Raising a lower bound a few operators at a time: one Si=O bond and one lone pair of the molecule O=[SiH]O

The molecule H₂O₂Si (SMILES O=[SiH]O, with its heavy atoms numbered from the left). Bond lengths in Å: O1–Si 1.51. We keep 6 electrons in 5 atom-centred combinations of RHF/def2-SVP orbitals, and freeze the other 26. They are 1 = sp(O1→Si), 2 = sp(Si→O1), 3 = p(O3), 4 = p(O1), 5 = p(Si).

Let a_p and b_p remove an up and a down electron from orbital p, and E_pq = a_p†a_q + b_p†b_q. Then H = Σ h_pq E_pq + ½ Σ (pq|rs) (E_pq E_rs − δ_qr E_ps) is defined by these rounded integrals, with h_pq = h_qp and (pq|rs) = (qp|rs) = (rs|pq). Any others are set to zero. That can drop small repulsion integrals, apart from their mean field, which we add to h. With that and the rounding, this H is only a model of the active space. Energies are in millihartree.
h11 = −3416, h22 = −2082, h33 = −2116, h44 = −2745, h55 = −1774, h12 = −534, h34 = −8, h35 = −69, h45 = −103
(11|11) = 1032, (11|22) = 463, (11|33) = 216, (11|44) = 766, (11|55) = 328, (22|22) = 445, (22|33) = 277, (22|44) = 392, (22|55) = 367, (33|33) = 763, (33|44) = 192, (33|55) = 275, (44|44) = 767, (44|55) = 295, (55|55) = 390
(12|12) = 20, (14|14) = 97, (15|15) = 2, (23|23) = 3, (24|24) = 15, (25|25) = 52, (35|35) = 5, (45|45) = 7
(11|12) = 33, (11|34) = 8, (11|35) = −9, (22|12) = 37, (22|34) = −2, (22|35) = −4, (22|45) = 14, (33|12) = −12, (33|34) = 11, (33|35) = −5, (33|45) = −8, (44|12) = 16, (44|34) = 9, (44|35) = −9, (44|45) = −8, (55|12) = 17, (55|34) = −3, (55|45) = 3
(12|34) = −2, (12|35) = −2, (12|45) = 7, (14|23) = −3, (14|24) = 16, (14|25) = 22, (15|24) = 2, (23|24) = −2, (23|25) = −5, (24|25) = 20, (35|45) = −2

E₀ is the lowest energy of this finite-basis H for 6 electrons with total spin 0. ⟨H⟩ is linear in the moments γ_pq = ⟨E_pq⟩ and Γ(pq|rs) = ⟨E_pq E_rs⟩ − δ_qr γ_ps, the spin-free one- and two-electron reduced density matrices (RDMs). As H is real, we can take the state to be real, with γ_pq = γ_qp and Γ(pq|rs) = Γ(rs|pq) = Γ(qp|sr). Minimizing ⟨H⟩ over all values of the moments that meet a chosen set of necessary conditions is a semidefinite program, and gives a lower bound (the variational 2-RDM method, or bootstrap).

Our operators are the excitations E_pq, the triplet excitations M_pq = √6 b_p†a_q, the singlet pairs S_pq = b_q a_p + b_p a_q, the triplet pairs T_pq = √6 a_q a_p, the hole pairs S† and T†, and c_p = √2 a_p and c†. The square roots only clear fractions. Averaging a state over all directions of its spin leaves γ and Γ unchanged, so we always do so, for trial states too. Then γ and Γ determine the averages of our operators' products. Normal ordering gives
⟨E_pq†E_rs⟩ = δ_pr γ_qs + Γ(qp|rs)
⟨M_pq†M_rs⟩ = 3δ_pr γ_qs − Γ(qp|rs) − 2Γ(qs|rp)
⟨S_pq†S_rs⟩ = Γ(pr|qs) + Γ(ps|qr)
⟨T_pq†T_rs⟩ = Γ(pr|qs) − Γ(ps|qr)
⟨c_p†c_q⟩ = γ_pq
For holes, replace γ_pq by 2δ_pq − γ_pq, and add 2δ_pq w_rs + 2δ_rs w_pq − δ_ps w_rq − δ_rq w_ps to each Γ(pq|rs), where w = δ − γ.

The N-representability conditions that we impose are:
- Sum rules, two for the number of electrons and one for the total spin: Σ γ_pp = 6, Σ_r Γ(pq|rr) = 5γ_pq and Σ_r Γ(pr|rq) = −γ_pq.
- Box bounds: 0 ≤ γ_pp ≤ 2, 0 ≤ Γ(pp|qq) ≤ 4, and any other γ is within ±1 and Γ within ±2.
- ⟨A†A⟩ ≥ 0 for each single operator A above.
- The square O†O has ⟨O†O⟩ ≥ 0 for every real combination O of the operators in a chosen basis, so that their moment matrix ⟨A†B⟩ is positive semidefinite. It has a block for each type of operator, and the constant 1 counts as type E. Complete blocks give the P (S, T), Q (S†, T†) and G (E, M) conditions.

This H is small enough to diagonalize, so we do that first. To make a trial state, we take the main kets of the exact lowest state, and optimize and round their amplitudes. This trial state, which we don't normalize, gives an upper bound. In its kets, pq creates the singlet pair a_p†b_q† + a_q†b_p†, and pp creates a_p†b_p†.
ψ = 200|11 33 44⟩ + 143|12 33 44⟩ + 130|11 33 45⟩ + 80|22 33 44⟩ + 75|12 33 45⟩ + 57|11 35 44⟩ + 40|12 35 44⟩ + 36|11 33 55⟩ − 36|11 34 55⟩ + 31|22 33 45⟩ + 22|22 35 44⟩ − 20|12 34 55⟩ + 16|12 33 55⟩ − 8|11 22 33⟩ + 8|11 44 55⟩ − 8|22 34 55⟩ + 6|12 44 55⟩ + 6|14 25 33⟩ + 5|22 33 55⟩ + 3|22 44 55⟩
Its energy is U ≈ −10432.234, and its correlation energy, counted from the determinant of its most occupied natural orbitals, is 28. The orbitals hold 1.46, 0.54, 1.89, 1.61 and 0.51 electrons, each rounded separately. By the gap we mean U minus the lower bound, and by a gain or loss a rise or fall of the lower bound. We also solve with complete blocks beforehand, and use that bound and E₀ to judge our progress and decide when to stop.

We start with the operators that come nearest to annihilating ψ, those whose ⟨A†A⟩ in ψ is under 0.7 times its average over all states with this number and spin:
Block E: E14, E15, E22, E25, E31, E32, E34, E35, E41, E42, E43, E52, E55
Block M: M12, M15, M31, M32, M33, M34, M35, M41, M42, M45
Block S: S15, S22, S23, S24, S25, S55
Block S†: S11†, S13†, S14†, S23†, S33†, S34†, S35†, S44†
Block T: T12, T15, T25, T35, T45
Block T†: all but T15†, T24† and T25†
Block c: c2, c5
Block c†: c1†, c3†, c4†
The bound is then −11314.

At each step we look for single operators or small groups that would rule out the current minimizer, and shortlist them, mainly by cheap estimates that use ψ. We try each candidate by solving again, and keep the one that raises the bound most per operator. Those that we show or work through are picked afterwards: the winner, and a sample that favours large gains and violations. Choices are made before rounding, and ties or very near ties are broken arbitrarily. Gains, losses and computed bounds follow from the rounded gaps, so a very small gain or loss shows as zero. Moments, matrix entries, weights and other diagnostics are each rounded from unrounded values, so they can disagree in the last digits, or show as zero when small. Numbers are computed in floating point unless they are called proved. Proved bounds are rounded outwards, and the windows between them come from the printed numbers, as do percentages. By the minimizer we mean the optimal moments, taken near their analytic centre if they aren't unique.

The dual solution is a certificate: it writes ⟨H⟩ as the bound plus nonnegative terms, such as weighted squares. A term's slack is its value in ψ, so the slacks add up to the gap and show where the bound, or ψ, falls short. In a tight certificate, an operator's square can therefore have a large weight only if the operator nearly annihilates ψ. A certificate's split into squares isn't unique, so squares that we quote in different places can come from different splits.

Step 1. The gap is 882. We try 52 candidates, and show 10.
Terms with most slack, taking at most one from each block: 848(1 − γ12) has 104; 148(1 − γ35) has 88.
(a) The minimizer has γ11 = 1.96 (1.46 in ψ), γ12 = 1 and γ22 = 0.29. For O = c1† + 0.5 c2†,
⟨O†O⟩ = [2 − γ11] + 0.25[2 − γ22] − γ12 = 0.04 + 0.43 − 1.00 = −0.53, against 0.030 in ψ.
Adding c2† would constrain γ12, whose box-bound term has slack 104. It gains 134.
(b) The minimizer has Γ(12|12) = −2 (0.33 in ψ; coefficient 20 in ⟨H⟩, counting every term with this moment), Γ(11|22) = 0.52 and Γ(12|21) = −0.27. For O = M12 − 0.7 M21,
⟨O†O⟩ = [3γ22 − 2Γ(11|22) − Γ(12|21)] + 0.49[3γ11 − 2Γ(11|22) − Γ(12|21)] + 4.2Γ(12|12) = 0.10 + 2.50 − 8.40 = −5.80, against 3.3 in ψ.
Adding M21 would constrain Γ(12|12), Γ(12|45), Γ(12|33), Γ(15|42) and Γ(12|35), whose box-bound terms have slack 47 + 36 + 22 + 7 + 7 = 119. It gains 47.
Gains from other candidates: the constant → 119; E33 → 133; E44 and E45 → 124; E45 → 4; M24 → 63; M54 → 60; S34 → 16; T14 and T24 → 133.
We keep c2†, which puts an electron into sp(Si→O1). The operator c2† + 1.6 c1† puts an electron into the bonding combination of sp(Si→O1) and sp(O1→Si), φ2 + 1.6φ1 (where φ_p is orbital p), which already holds 1.99 electrons. So its square averages to only 0.038 in ψ, against 1.5 for c2† alone. The new certificate has c2† in the square of c1† + 0.67 c2†, with weight 307, and its cross terms with c2† supply −414 of the coefficient −1068 of γ12 in ⟨H⟩.

Step 2. The gap is 748. We try 51 candidates, and show 11.
(a) The minimizer has γ35 = 1 (0.41 in ψ; coefficient −138 in ⟨H⟩), γ55 = 1.09 (0.51 in ψ) and γ33 = 1.81. For O = c3† + 0.7 c5†,
⟨O†O⟩ = [2 − γ33] + 0.49[2 − γ55] − 1.4γ35 = 0.19 + 0.45 − 1.40 = −0.76, against 0.27 in ψ.
Adding c5† would constrain γ35 and γ45, whose box-bound terms have slack 88 + 52 = 140. It gains 172.
(b) The minimizer has Γ(12|12) = −2 (0.33 in ψ; coefficient 20 in ⟨H⟩) and Γ(23|23) = −2 (0.00 in ψ; coefficient 3 in ⟨H⟩). For A = S22†, B = S11† and C = S33†,
⟨A†A⟩ = 4 − 4γ22 + 2Γ(22|22) = 2.25
⟨A†B⟩ = 2Γ(12|12) = −4, ⟨B†B⟩ = 4 − 4γ11 + 2Γ(11|11) = 0.00
⟨A†C⟩ = 2Γ(23|23) = −4, ⟨B†C⟩ = 2Γ(13|13) = 0.00, ⟨C†C⟩ = 4 − 4γ33 + 2Γ(33|33) = 0.00
So O = A + 0.9B + 0.9C has ⟨O†O⟩ = −12, against 3.4 in ψ.
Adding S22† would constrain Γ(12|12), Γ(24|24), Γ(23|24) and Γ(23|23), whose box-bound terms have slack 47 + 30 + 8 + 6 = 91. It gains 81.
Gains from other candidates: E33 → 127; M11 → 10; M24 → 66; M51 → 62; M53 → 103; M54 → 49; S44 → 41; S55† → 86; T15† → 3.
We keep c5†, which puts an electron into p(Si). The operator c5† + 2 c4† puts an electron into the bonding combination of p(Si) and p(O1), φ5 + 2φ4, which already holds 1.97 electrons. So its square averages to only 0.14 in ψ, against 1.5 for c5† alone. The new certificate has c5† in the square of c5† + 0.73 c4† + 0.71 c3†, with weight 156.

In tables, O combines the new operators, and perhaps some already in the basis, so that its square has a negative average at the minimizer.

Step 3. The gap is 576. We try 51 candidates, and show 8.
Slack in each block or other part of the certificate, leaving out any that rounds to zero: box bounds 274, single operators 81, E 24, M 30, S 11, S† 41, T† 38, c† 77.
The off-diagonal moments that lower the minimizer's energy most, relative to ψ, are γ12 = 1 (0.88 in ψ; coefficient −1068 in ⟨H⟩), Γ(12|22) = −1.42 (0.22 in ψ; coefficient 74 in ⟨H⟩) and Γ(12|12) = −2 (0.33 in ψ; coefficient 20 in ⟨H⟩).
The minimizer has Γ(35|54) = 0.86 (0.37 in ψ; coefficient −4 in ⟨H⟩), Γ(45|54) = −0.74 (0.23 in ψ; coefficient 7 in ⟨H⟩), Γ(35|53) = −0.82 (−0.31 in ψ; coefficient 5 in ⟨H⟩) and γ55 = 1.10. For O = E35 − E45,
⟨O†O⟩ = [γ55 + Γ(35|53)] + [γ55 + Γ(45|54)] − 2Γ(35|54) = 0.28 + 0.36 − 1.72 = −1.08, against 0.20 in ψ.
Adding E45 gains 13.
Other candidates:
add | O | ⟨O†O⟩ | in ψ | gain
E24 | E24 − E32 + 0.6 E15 | −3.8 | 0.88 | 70
E44, E45 | E45 − 0.8 E44 | −3.0 | 0.35 | 80
E51 | E51 + 0.8 E42 + 0.7 E15 | −2.5 | 0.74 | 27
M24 | M24 + 0.8 M32 − 0.8 M42 | −17 | 3.4 | 68
S12 | S22 + 0.9 S12 | −4.5 | 1.7 | 10
S44 | S22 + 0.9 S44 | −6.3 | 2.2 | 42
S22† | S22† + 0.8 S11† + 0.8 S33† | −12 | 3.3 | 81
We keep S22†, which puts a singlet pair into sp(Si→O1). The new certificate has S22† in the square of S11† + 0.75 S44† + 0.21 S22† − 0.2 S34† + …, with weight 24, and its cross terms with S22† supply all of the coefficient 20 of Γ(12|12) in ⟨H⟩.

Step 4. The gap is 495. We try 51 candidates, and show 10.
Terms with most slack: the square of S55† with weight 29 has 61; the square of c5† + 0.72 c4† + 0.7 c3† with weight 157 has 51.
The minimizer has Γ(15|42) = −2 (−0.30 in ψ; coefficient 4 in ⟨H⟩) and Γ(14|52) = 0.55 (−0.34 in ψ; coefficient 44 in ⟨H⟩). For A = E24, B = E15, C = E14 and D = E25,
⟨A†A⟩ = γ44 + Γ(24|42) = 1.73
⟨A†B⟩ = Γ(15|42) = −2, ⟨B†B⟩ = γ55 + Γ(15|51) = 1.55
⟨A†C⟩ = Γ(14|42) = −1.01, ⟨B†C⟩ = γ45 + Γ(14|51) = −0.38, ⟨C†C⟩ = γ44 + Γ(14|41) = 0.78
⟨A†D⟩ = γ45 + Γ(24|52) = 0.88, ⟨B†D⟩ = Γ(15|52) = 0.28, ⟨C†D⟩ = Γ(14|52) = 0.55, ⟨D†D⟩ = γ55 + Γ(25|52) = 0.88
So O = A + 0.9B + 0.8C − 0.7D has ⟨O†O⟩ = −4.0, against 0.27 in ψ.
Adding E24 gains 38.
Other candidates:
add | O | ⟨O†O⟩ | in ψ | gain
M11 | M12 + 0.7 M11 | −2.6 | 1.9 | 8
M24 | M15 − 0.9 M24 | −9.3 | 4.6 | 34
M44 | M45 + 0.8 M44 | −3.7 | 1.3 | 41
M51 | M15 − M51 | −12 | 3.5 | 43
M54 | M12 − 0.9 M54 | −10 | 3.1 | 30
S14 | S14 + S25 | −7.2 | 1.7 | 27
S55† | S11† + S55† | −8.0 | 2.4 | 58
T14, T24 | T14 − T24 − 0.9 T15 | −13 | 0.4 | 136
T15† | T15† − 0.9 T13† | −2.2 | 2.0 | 6
We keep T14 and T24. The operator T14 − 1.6 T24 takes an electron from the antibonding combination of sp(O1→Si) and sp(Si→O1), φ1 − 1.6φ2, which holds only 0.012 electrons. So its square averages to only 0.084 in ψ, against 3.5 for T14 alone. The new certificate has T14 in the square of T14 − 0.93 T24 − 0.23 T15 + 0.17 T25, with weight 41, and its cross terms with T14 supply all of the coefficient 14 of Γ(12|45) in ⟨H⟩.

Step 5. The gap is 359. We try 51 candidates, and show 10.
Terms with most slack: the square of c5† + 0.85 c3† + 0.68 c4† with weight 129 has 39; the square of S11† + 0.27 S44† + 0.06 S22† + 0.04 S33† + … with weight 110 has 35.
(a) The minimizer has Γ(11|35) = 1.59 (0.58 in ψ; coefficient −18 in ⟨H⟩), Γ(11|55) = 1.74 (0.78 in ψ), Γ(35|55) = −0.54 (0.11 in ψ; coefficient 0 in ⟨H⟩), γ11 = 1.35, γ55 = 1.02, Γ(11|11) = 0.71, Γ(35|53) = −0.65 and Γ(55|55) = 0.04. For O = E35 − 0.9 E11 + 0.8 E55,
⟨O†O⟩ = [γ55 + Γ(35|53)] + 0.81[γ11 + Γ(11|11)] + 0.64[γ55 + Γ(55|55)] − 1.8Γ(11|35) + 1.6Γ(35|55) − 1.44Γ(11|55) = 0.37 + 1.67 + 0.68 − 2.86 − 0.86 − 2.51 = −3.51, against 0.58 in ψ.
Adding E11 gains 20.
(b) The minimizer has Γ(45|45) = −2 (0.15 in ψ; coefficient 7 in ⟨H⟩) and Γ(35|45) = 2 (0.17 in ψ; coefficient −4 in ⟨H⟩). For A = M54, B = M35 and C = M45,
⟨A†A⟩ = 3γ44 − 2Γ(44|55) − Γ(45|54) = 1.12
⟨A†B⟩ = −3Γ(35|45) = −6, ⟨B†B⟩ = 3γ55 − 2Γ(33|55) − Γ(35|53) = 1.10
⟨A†C⟩ = −3Γ(45|45) = 6, ⟨B†C⟩ = −2Γ(34|55) − Γ(35|54) = −0.15, ⟨C†C⟩ = 3γ55 − 2Γ(44|55) − Γ(45|54) = 0.58
So O = A + 0.7B − 0.7C has ⟨O†O⟩ = −15, against 3.4 in ψ.
Adding M54 gains 49.
(c) The minimizer has Γ(15|15) = −2 (0.00 in ψ; coefficient 2 in ⟨H⟩). For O = S11† + S55†,
⟨O†O⟩ = [4 − 4γ11 + 2Γ(11|11)] + [4 − 4γ55 + 2Γ(55|55)] + 4Γ(15|15) = 0.02 + 0.00 − 8.00 = −7.98, against 2.4 in ψ.
Adding S55† gains 56.
Gains from other candidates: E11 and E12 → 45; E23 → 7; E24 → 24; M51 → 37; S14 → 38; S44 → 14; T13 → 15.
We keep S55†, which puts a singlet pair into p(Si). The new certificate has S55† in the square of S55† + 0.59 S35† + 0.16 S22† + 0.14 S44† + …, with weight 13, and its cross terms with S55† supply all of the coefficient 7 of Γ(45|45) in ⟨H⟩.

Step 6. The gap is 303. We try 50 candidates, and show 14.
Slack by part: box bounds 89, E 8, M 31, S 4, S† 73, T 23, T† 22, c† 53.
(a) The minimizer has Γ(12|35) = 2 (0.36 in ψ; coefficient −4 in ⟨H⟩) and γ55 = 1.02 (0.51 in ψ). For A = T13† and B = T25†,
⟨A†A⟩ = 6 − 3γ11 − 3γ33 + Γ(11|33) − Γ(13|31) = 0.14
⟨A†B⟩ = Γ(12|35) − Γ(15|32) = 2, ⟨B†B⟩ = 6 − 3γ22 − 3γ55 + Γ(22|55) − Γ(25|52) = 1.39
So O = A − 0.7B has ⟨O†O⟩ = −2.0, against 0.91 in ψ.
Adding T25† gains 14.
(b) The minimizer has Γ(11|44) = 1.08 (2.29 in ψ) and Γ(14|41) = −0.54 (−1.16 in ψ; coefficient 97 in ⟨H⟩). For A = T14† and B = T24†,
⟨A†A⟩ = 6 − 3γ11 − 3γ44 + Γ(11|44) − Γ(14|41) = 0.00
⟨A†B⟩ = −3γ12 + Γ(12|44) − Γ(14|42) = −1.23, ⟨B†B⟩ = 6 − 3γ22 − 3γ44 + Γ(22|44) − Γ(24|42) = 1.32
So O = A + 0.6B has ⟨O†O⟩ = −1.0, against 0.01 in ψ.
Adding T24† gains 46.
Gains from other candidates: E12 → 15; E24 → 25; E44 and E45 → 42; M21 and M22 → 55; M22 → 10; M25 → 12; M44 and M54 → 82; M51 → 34; M54 → 31; S14 → 40; S25† → 30; S45† → 38.
We keep T24†, which puts a triplet pair into sp(Si→O1) and p(O1). The operator T24† + 1.6 T14† puts an electron into the bonding combination of sp(Si→O1) and sp(O1→Si), φ2 + 1.6φ1, which already holds 1.99 electrons. So its square averages to only 0.026 in ψ, against 0.91 for T24† alone. The new certificate has T24† in the square of T14† + 0.42 T24† − 0.12 T23† − 0.07 T13†, with weight 131, and its cross terms with T24† supply −327 of the coefficient −1068 of γ12 in ⟨H⟩.

Step 7. The gap is 256.6. We try 50 candidates, and show 11.
Terms with most slack: the square of S11† + 0.23 S44† + 0.07 S22† + 0.04 S33† + … with weight 104 has 34; the square of T14 − 0.98 T24 − 0.17 T15 + 0.1 T25 with weight 73 has 32; 18(2 + Γ(15|42)) has 31.
(a) The minimizer has Γ(15|42) = −2 (−0.30 in ψ; coefficient 4 in ⟨H⟩), γ44 = 1.29, γ55 = 0.95, Γ(15|51) = −0.70 and Γ(24|42) = −0.57. For O = E15 + 0.9 E24,
⟨O†O⟩ = [γ55 + Γ(15|51)] + 0.81[γ44 + Γ(24|42)] + 1.8Γ(15|42) = 0.25 + 0.58 − 3.60 = −2.77, against 0.54 in ψ.
Adding E24 gains 38.2.
(b) The minimizer has Γ(45|55) = −0.76 (0.13 in ψ; coefficient 6 in ⟨H⟩), γ45 = 0.80, Γ(44|55) = 0.97, Γ(45|54) = 0.19 and Γ(55|55) = 0.01. For O = S55† + 0.9 S45†,
⟨O†O⟩ = [4 − 4γ55 + 2Γ(55|55)] + 0.81[2 − γ44 − γ55 + Γ(44|55) + Γ(45|54)] + 1.8[2Γ(45|55) − 2γ45] = 0.22 + 0.75 − 5.62 = −4.65, against 0.53 in ψ.
Adding S45† gains 34.7.
Gains from other candidates: E21, E44 and E45 → 101.5; E53 → 16.5; M24 → 33.5; M51 → 35.4; M54 → 30.0; M55 → 21.3; S44 and S45 → 36.5; S15† → 3.6; T34 → 18.5.
We keep E24, which moves an electron from p(O1) to sp(Si→O1). The operator E24 + 1.6 E14 puts an electron into the bonding combination of sp(Si→O1) and sp(O1→Si), φ2 + 1.6φ1, which already holds 1.99 electrons. So its square averages to only 0.038 in ψ, against 1.2 for E24 alone. The new certificate has E24 in the square of E14 + 0.8 E24 + 0.54 E52 + 0.42 E42 + …, with weight 32, and its cross terms with E24 supply 28 of the coefficient 40 of Γ(24|25) in ⟨H⟩.

If a square averages to −v at the minimizer, forcing it up to zero should raise the bound by about kv²/2, where k is its stiffness. A new operator often gains more than that, since it allows other squares too. One extra solve gives the stiffness of every square: 1/k = gᵀ(∇²Φ)⁻¹g, where g is the gradient of that average with respect to the independent moments, and Φ = −μ Σ log det is the interior-point solver's barrier, summed over the blocks and scalar inequalities, at the central path's point with μ = gap/200. These estimates can be a poor guide, so we leave them out at steps where box bounds account for much of the gap.

Step 8. The gap is 218.4. We try 50 candidates, and show 9.
(a) The minimizer has Γ(12|22) = −1.53 (0.22 in ψ; coefficient 74 in ⟨H⟩), γ11 = 1.38, γ12 = 0.89, γ22 = 0.73, Γ(11|22) = 0.54, Γ(12|21) = 0.21 and Γ(22|22) = 0.04. For O = S12† + 0.9 S22†,
⟨O†O⟩ = [2 − γ11 − γ22 + Γ(11|22) + Γ(12|21)] + 0.81[4 − 4γ22 + 2Γ(22|22)] + 1.8[2Γ(12|22) − 2γ12] = 0.64 + 0.94 − 8.71 = −7.13, against 0.15 in ψ.
Adding S12† would give the enlarged matrix the lowest eigenvalue −4.5, whose eigenvector's square has stiffness 4.6, which suggests a gain of 47. It gains 27.7.
(b) The minimizer has Γ(45|55) = −1.26 (0.13 in ψ; coefficient 6 in ⟨H⟩), γ55 = 0.95 (0.51 in ψ), γ44 = 1.36, γ45 = 0.75, Γ(44|55) = 1.01, Γ(45|54) = 0.03 and Γ(55|55) = 0.09. For O = S45† + S55†,
⟨O†O⟩ = [2 − γ44 − γ55 + Γ(44|55) + Γ(45|54)] + [4 − 4γ55 + 2Γ(55|55)] + 2[2Γ(45|55) − 2γ45] = 0.73 + 0.38 − 8.04 = −6.93, against 0.43 in ψ.
Adding S45† would give eigenvalue −4.4 and stiffness 7.0, so we expect 68. It gains 34.3.
Gains from other candidates: E11 → 4.1; E33 → 6.2; E44 and E45 → 45.3; E53 → 10.3; M44 and M54 → 39.2; S44 and S45 → 30.6; T23 → 2.2.
We keep S45†, which puts a singlet pair into p(O1) and p(Si). To see why S45† and S55† go together, note that S45†|11 33 45⟩ = −S55†|11 33 44⟩. These kets have amplitudes 130 and 200 in ψ, so they cancel in S45† + 0.65 S55†. Its square averages to 0.034 in ψ, against 0.69 for S45† alone. The new certificate has S45† in the square of S35† − 0.97 S11† − 0.89 S45† − 0.49 S55† + …, with weight 12.

Step 9. The gap is 184.1. We try 49 candidates, and show 11.
(a) The minimizer has Γ(11|44) = 1.54 (2.29 in ψ) and Γ(12|53) = 0.70 (0.37 in ψ; coefficient −4 in ⟨H⟩). For A = T15, B = T14 and C = T23,
⟨A†A⟩ = Γ(11|55) − Γ(15|51) = 2.14
⟨A†B⟩ = Γ(11|45) − Γ(14|51) = 1.83, ⟨B†B⟩ = Γ(11|44) − Γ(14|41) = 2.36
⟨A†C⟩ = Γ(12|53) − Γ(13|52) = 1.11, ⟨B†C⟩ = Γ(12|43) − Γ(13|42) = −0.30, ⟨C†C⟩ = Γ(22|33) − Γ(23|32) = 1.78
So O = A − 0.8B − 0.7C has ⟨O†O⟩ = −0.30, against 0.48 in ψ.
Adding T23 would give eigenvalue −0.19 and stiffness 32, so we expect 0.6. It gains 2.1.
(b) The minimizer has Γ(12|35) = 2 (0.36 in ψ; coefficient −4 in ⟨H⟩), γ11 = 1.36, γ55 = 0.85, Γ(12|21) = 0.29 and Γ(35|53) = −0.53. For O = E35 − 0.7 E21,
⟨O†O⟩ = [γ55 + Γ(35|53)] + 0.49[γ11 + Γ(12|21)] − 1.4Γ(12|35) = 0.32 + 0.81 − 2.80 = −1.67, against 0.62 in ψ.
Adding E21 would give eigenvalue −1.3 and stiffness 22, so we expect 19. It gains 9.3.
(c) The minimizer has Γ(12|22) = −1.50 (0.22 in ψ; coefficient 74 in ⟨H⟩), γ22 = 0.75, Γ(11|22) = 0.64 and Γ(22|22) = 0.08. For O = M12 − 0.9 M22,
⟨O†O⟩ = [3γ22 − 2Γ(11|22) − Γ(12|21)] + 0.81[3γ22 − 3Γ(22|22)] + 5.4Γ(12|22) = 0.68 + 1.63 − 8.10 = −5.79, against 2.6 in ψ.
Adding M22 would give eigenvalue −3.2 and stiffness 4.4, so we expect 23. It gains 9.1.
Gains from other candidates: E12 and E44 → 35.6; M14 → 2.9; M21 and M22 → 17.9; M23 → 3.9; M51 → 5.9; S12 → 10.7; S12† → 37.8; S15† → 2.9.
We keep S12†, which puts a singlet pair into sp(O1→Si) and sp(Si→O1). Note that S12†|12 33 44⟩ = −S22†|11 33 44⟩. These kets have amplitudes 143 and 200 in ψ, so they cancel in S12† + 0.71 S22†. Its square averages to 0.024 in ψ, against 0.86 for S12† alone. The new certificate has S12† in the square of S12† + 0.62 S22† + 0.58 S11† − 0.16 S44† + …, with weight 48, and its cross terms with S12† supply −231 of the coefficient −1068 of γ12 in ⟨H⟩.

Step 10. The gap is 146.3. We try 46 candidates, and show 6.
Slack by part: box bounds 10, E 7, M 11, S 18, S† 42, T 28, T† 9, c† 21.
Off the diagonal, the energy is lowered most by γ12 = 0.901 (0.878 in ψ; coefficient −1068 in ⟨H⟩), Γ(12|55) = −0.14 (0.42 in ψ; coefficient 34 in ⟨H⟩) and γ35 = 0.52 (0.41 in ψ; coefficient −138 in ⟨H⟩).
add | lowest eigenvector of the enlarged matrix | eigenvalue −v | eigenvector's square in ψ | k | kv²/2 | gain
E11 | 0.7 E35 − 0.6 E11 + 0.3 E55 + 0.3 E22 + … | −0.70 | 0.31 | 44 | 11 | 9.3
E13 | 0.6 E15 + 0.5 E25 + 0.4 E13 − 0.4 E24 + … | −0.19 | 0.10 | 100 | 1.8 | 4.4
M23 | 0.8 M15 + 0.5 M23 + … | −2.6 | 1.0 | 0.41 | 1.4 | 3.9
M51 | 0.7 M51 + 0.6 M32 + 0.3 M41 + 0.3 M31 + … | −4.0 | 0.35 | 0.49 | 3.9 | 14.7
T34 | 0.6 T34 + 0.6 T45 − 0.5 T35 + … | −0.23 | 0.17 | 260 | 6.9 | 12.7
T25† | 0.6 T25† − 0.6 T13† + 0.4 T23† + 0.3 T24† + … | −2.4 | 0.22 | 0.66 | 1.9 | 31.5
We keep T25†, which puts a triplet pair into sp(Si→O1) and p(Si). The new certificate has T25† in the square of T25† + 0.99 T23† + 0.75 T24† + 0.12 T14† + …, with weight 21, and its cross terms with T25† supply −96 of the coefficient −206 of γ45 in ⟨H⟩.

Step 11. The gap is 114.8. We try 48 candidates, and show 11.
Terms with most slack: the square of T24 − 0.87 T14 + 0.12 T15 − 0.05 T25 with weight 97 has 18; the square of S11† + 0.33 S44† + 0.32 S12† + 0.18 S45† + … with weight 111 has 17.
(a) The minimizer has Γ(12|34) = 0.29 (−0.19 in ψ; coefficient −4 in ⟨H⟩) and Γ(11|33) = 2.46 (2.75 in ψ). For A = S13†, B = S24† and C = S15†,
⟨A†A⟩ = 2 − γ11 − γ33 + Γ(11|33) + Γ(13|31) = 0.25
⟨A†B⟩ = Γ(12|34) + Γ(14|32) = 0.33, ⟨B†B⟩ = 2 − γ22 − γ44 + Γ(22|44) + Γ(24|42) = 0.59
⟨A†C⟩ = −γ35 + Γ(11|35) + Γ(13|51) = −0.37, ⟨B†C⟩ = Γ(12|54) + Γ(14|52) = 0.38, ⟨C†C⟩ = 2 − γ11 − γ55 + Γ(11|55) + Γ(15|51) = 0.78
So O = A − 0.7B + 0.6C has ⟨O†O⟩ = −0.41, against 0.037 in ψ.
Adding S15† and S24† would give eigenvalue −0.39 and stiffness 37, so we expect 2.8. They gain 14.3, and separately they gain 8.4 and 4.6.
(b) The minimizer has γ55 = 0.81 (0.51 in ψ) and Γ(12|55) = −0.06 (0.42 in ψ; coefficient 34 in ⟨H⟩). For A = T15† and B = T25†,
⟨A†A⟩ = 6 − 3γ11 − 3γ55 + Γ(11|55) − Γ(15|51) = 1.35
⟨A†B⟩ = −3γ12 + Γ(12|55) − Γ(15|52) = −2.33, ⟨B†B⟩ = 6 − 3γ22 − 3γ55 + Γ(22|55) − Γ(25|52) = 2.08
So O = A + 0.9B has ⟨O†O⟩ = −1.2, against 0.28 in ψ.
Adding T15† would give eigenvalue −1.0 and stiffness 46, so we expect 23. It gains 36.7.
(c) The minimizer has Γ(12|35) = 1.61 (0.36 in ψ; coefficient −4 in ⟨H⟩), Γ(15|32) = 2 (−0.18 in ψ; coefficient 0 in ⟨H⟩), γ11 = 1.39, γ22 = 0.68, Γ(11|55) = 1.45, Γ(15|51) = −0.48, Γ(22|33) = 1.08 and Γ(23|32) = −0.55. For O = M32 + 0.9 M51,
⟨O†O⟩ = [3γ22 − 2Γ(22|33) − Γ(23|32)] + 0.81[3γ11 − 2Γ(11|55) − Γ(15|51)] − 1.8[2Γ(12|35) + Γ(15|32)] = 0.43 + 1.42 − 9.40 = −7.55, against 1.7 in ψ.
Adding M51 would give eigenvalue −4.6 and stiffness 2.2, so we expect 23. It gains 11.7.
Gains from other candidates: E12 and E53 → 18.8; E23 → 9.5; E51 → 13.2; E54 → 5.3; M21 → 6.0; M52 → 10.4; S45 → 4.2; S25† → 12.2.
We keep T15†, which puts a triplet pair into sp(O1→Si) and p(Si). Note that T15†|12 33 44⟩ = −T25†|11 33 44⟩. These kets have amplitudes 143 and 200 in ψ, so they cancel in T15† + 0.71 T25†. Its square averages to 0.056 in ψ, against 1.3 for T15† alone. The new certificate has T15† in the square of T15† + 0.77 T25† + 0.18 T13† + 0.13 T24† + …, with weight 135, and its cross terms with T15† supply −626 of the coefficient −1068 of γ12 in ⟨H⟩.

Steps 12 to 24, showing only what we keep:
step | gap | add | O | ⟨O†O⟩ | in ψ | gain
12 | 78.1 | S24† | S14† − 0.8 S23† + 0.6 S24† | −0.16 | 0.022 | 9.7
13 | 68.4 | S25† | S13† − 0.9 S25† | −5.4 | 0.56 | 11.7
14 | 56.7 | E11, E12 | E11 − E12 − 0.9 E55 | −0.82 | 0.21 | 26.1
15 | 30.6 | E44 | E12 + E22 − 0.9 E44 | −0.20 | 0.13 | 14.3
16 | 16.29 | E45 | E45 − 0.7 E44 + 0.3 E22 + 0.3 E55 | −0.073 | 0.030 | 6.46
17 | 9.83 | S12 | S22 + 0.7 S55 − 0.5 S12 | −0.25 | 0.069 | 2.66
18 | 7.17 | E21 | E12 + 0.6 E22 − 0.53 E11 − 0.3 E45 − 0.26 E21 | −0.0082 | 0.0029 | 1.57
19 | 5.60 | 1 | E35 − E45 + 0.85 E44 − 0.4 E34 − 0.13 E21 − 1 | −0.0063 | 0.010 | 1.02
20 | 4.58 | S15† | S14† + S15† + 0.4 S25† | −0.043 | 0.0030 | 1.48
21 | 3.10 | E23 | E25 + E31 + 0.8 E14 + 0.5 E52 − 0.3 E23 | −0.018 | 0.017 | 0.37
22 | 2.733 | E54 | E34 − 0.6 E45 − 0.4 E55 + 0.37 E54 + 0.28 E44 + 0.17 E12 | −0.0034 | 0.0016 | 0.319
23 | 2.414 | E51 | E52 + 0.8 E42 − 0.4 E51 + 0.1 E25 | −0.0047 | 0.0028 | 0.352
24 | 2.062 | S33, S35, S45 | S55 + 0.9 S22 − 0.4 S12 − 0.4 S35 − 0.2 S45 + 0.1 S33 | −0.024 | 0.014 | 0.343

With 28 operators added, the bound is −10433.953 and the gap is 1.719. We stop here to keep the program small.

To judge what completing one block would gain, we can add up kv²/2 over the negative eigenvectors that it would have at the last minimizer:
block | lowest eigenvalue | Σ kv²/2 | gain
E | −0.0014 | 0.077 | 0.127
M | −0.0075 | 0.42 | 0.597
S | −0.0031 | 0.059 | 0.087
T | 0.0035 | 0 | 0.000
Completing every block, which gives all of P, Q and G, would leave a gap of 0.939. Adding the T1 and T2 conditions as well, ⟨O†O + OO†⟩ ≥ 0 for every cubic O, would leave 0.272.

The sum-of-squares certificate for the conditions that we chose, rounded to rational numbers and verified in exact arithmetic, proves E₀ ≥ −10433.954. These are some of its main squares:
weight | operator | slack
264 | E11 − 0.84 E12 + 0.55 E44 − 1.61 + … | 0.21
135 | S11† + 0.96 S12† + 0.31 S22† + 0.17 S44† + … | 0.09
108 | E42 − 0.54 E41 + 0.52 E15 + 0.35 E52 + … | 0.13
90 | S15† + 0.49 S25† − 0.29 S24† − 0.05 S23† | 0.36
51 | E52 + 0.69 E41 − 0.48 E25 − 0.38 E14 + … | 0.07
24 | T15† − 0.48 T24† − 0.4 T23† + 0.21 T25† + … | 0.08

With the trial state, we have proved −10433.954 ≤ E₀ ≤ −10432.234, a window of 1.720, or 6.1% of ψ's correlation energy. Our earlier diagonalization gave E₀ ≈ −10432.503, so the lower bound is off by 1.451 and the upper by 0.269.